Temple's bound with a proved gap for a nine-site piece of the square lattice in the Hubbard model

The sites, with one orbital each, lie on a square grid:

 1           2
 3   4   5   6   7
 8           9

The eight nearest-neighbour bonds are 3–4–5–6–7, 1–3, 2–6, 3–8 and 6–9. The Hamiltonian is H = −t Σ hᵢⱼ + U Σ nᵢ↑nᵢ↓, where hᵢⱼ = Σσ (c†ᵢσ cⱼσ + h.c.) hops along a bond. Here t = 1 and U = 6, so energies are in units of t.

With four electrons and total spin 0, this finite lattice model has 540 multiplets, with energies E₀ ≤ E₁ ≤ …. We bound E₀ from both sides, using only products of the Hamiltonian with vectors.

Bounds are rounded outwards: lower ones (including Temple's ρ) down, and upper ones (the mean energies) up. Differences and percentages come from the printed numbers.

Temple's inequality says that a state with mean energy m and variance σ² gives E₀ ≥ m − σ²/(ρ − m), provided that m < ρ ≤ E₁. It follows from ⟨(H − E₀)(H − ρ)⟩ ≥ 0. A Ritz value for E₁ is an upper bound, so it can't serve as ρ. But the repulsion is positive, so no level Eⱼ falls as U grows, and at U = 0 all are known. The one-electron levels are ±2.1358, ±1.7321, ±0.6622 and 0 (three times). Listing their occupations from the lowest up, the free singlets begin:

level | occupations | energy
E₀ | 22 | −7.7358
E₁ | 211 | −6.6659
E₂ | 121 | −6.2622
E₃–E₅ | 2101, 21001, 210001 | −6.0037
E₆–E₈ | 1201, 12001, 120001 | −5.6000
E₉ | 202 | −5.5960
E₁₀ | 2100001 | −5.3415

The free E₁ gives ρ = −6.666, but at U = 6 the best trial state has m = −5.95616575, which is above it. So start from E₁₀ ≥ −5.342 and raise U in steps, with the start and the steps planned from the numerical low spectrum up to the final U. Eⱼ ≥ x means that at most j levels lie below x, so finding i of them in a window under x leaves at most j − i below the window, there and at all larger U. Residuals verify each value to 10⁻⁴ (<0.01 s in all, without the planning).

U | known | eigenvalues found below that | conclusion
0.4 | E₁₀ ≥ −5.342 | −5.3633, −5.4133, −5.4133, −5.4286 | E₆ ≥ −5.429
1.3 | E₆ ≥ −5.429 | −5.4402, −5.5367, −5.5367, −5.5893 | E₂ ≥ −5.590
3 | E₂ ≥ −5.590 | −5.6075 | E₁ ≥ −5.608

So ρ = −5.608 is valid at U = 6, whereas such a chain from E₃ or E₆ is estimated to end near −6.05 or −5.84. The trial states are Lanczos vectors grown from the free ground singlet, which has Σ⟨nᵢ↑nᵢ↓⟩ = 2×0.0202 + 3×0.0142 + 0.2049 + 0.0560 + 0.0359 + 0.2297 = 0.6095, and so m ≈ −7.7358 + 6×0.6095. The tridiagonal matrix begins with −4.08, 3.72, 9.32, 3.09, 5.55 on its diagonal and 3.84, 4.36, 6.04, 3.53 beside it. Lehmann's bound is Temple's for the vector of the same Krylov space that makes it highest. Widths are shares of the 1.88 that m gains in all.

Lanczos steps | m ≥ E₀ | σ² | ρ − m | Temple | width | Lehmann | width
0 | −4.078 | 14.7 | −1.530 | no bound | – | no bound | –
1 | −5.6523 | 2.73 | 0.0443 | −67.3 | 3279% | −66.0 | 3210%
2 | −5.85149 | 0.5207 | 0.24349 | −7.99 | 114% | −7.66 | 96%
3 | −5.931 | 0.153 | 0.323 | −6.41 | 25% | −6.29 | 19%
4 | −5.9478 | 0.0267 | 0.3398 | −6.027 | 4.2% | −6.011 | 3.4%
6 | −5.9548 | 0.00420 | 0.3468 | −5.967 | 0.65% | −5.9626 | 0.41%
8 | −5.95577 | 0.00113 | 0.34777 | −5.9591 | 0.18% | −5.9573 | 0.081%
10 | −5.95605 | 0.000453 | 0.34805 | −5.9574 | 0.072% | −5.95651 | 0.024%
12 | −5.95614 | 0.000094 | 0.34814 | −5.95642 | 0.015% | −5.95626 | 0.0064%
15 | −5.95616575 | 0.00000392 | 0.34816575 | −5.956178 | 0.00065% | −5.956173 | 0.00039%

Taking E₀ ≈ −5.95616575, after three steps the upper bound is off by 0.025 and Temple's by 0.45. The inequality allows the admixed states to sit at ρ, 0.348 above E₀, while their typical excitation energy σ²/(m − E₀) is 0.153/0.025 ≈ 6.1. The numerical E₁ ≈ −5.211 in place of ρ would narrow Temple's last bracket by a factor of 2.14. Temple's last bound is −5.956178, and Lehmann's best gives −5.956173 ≤ E₀ ≤ −5.95616575. This singlet is nondegenerate, with the next at least 0.34816575 higher.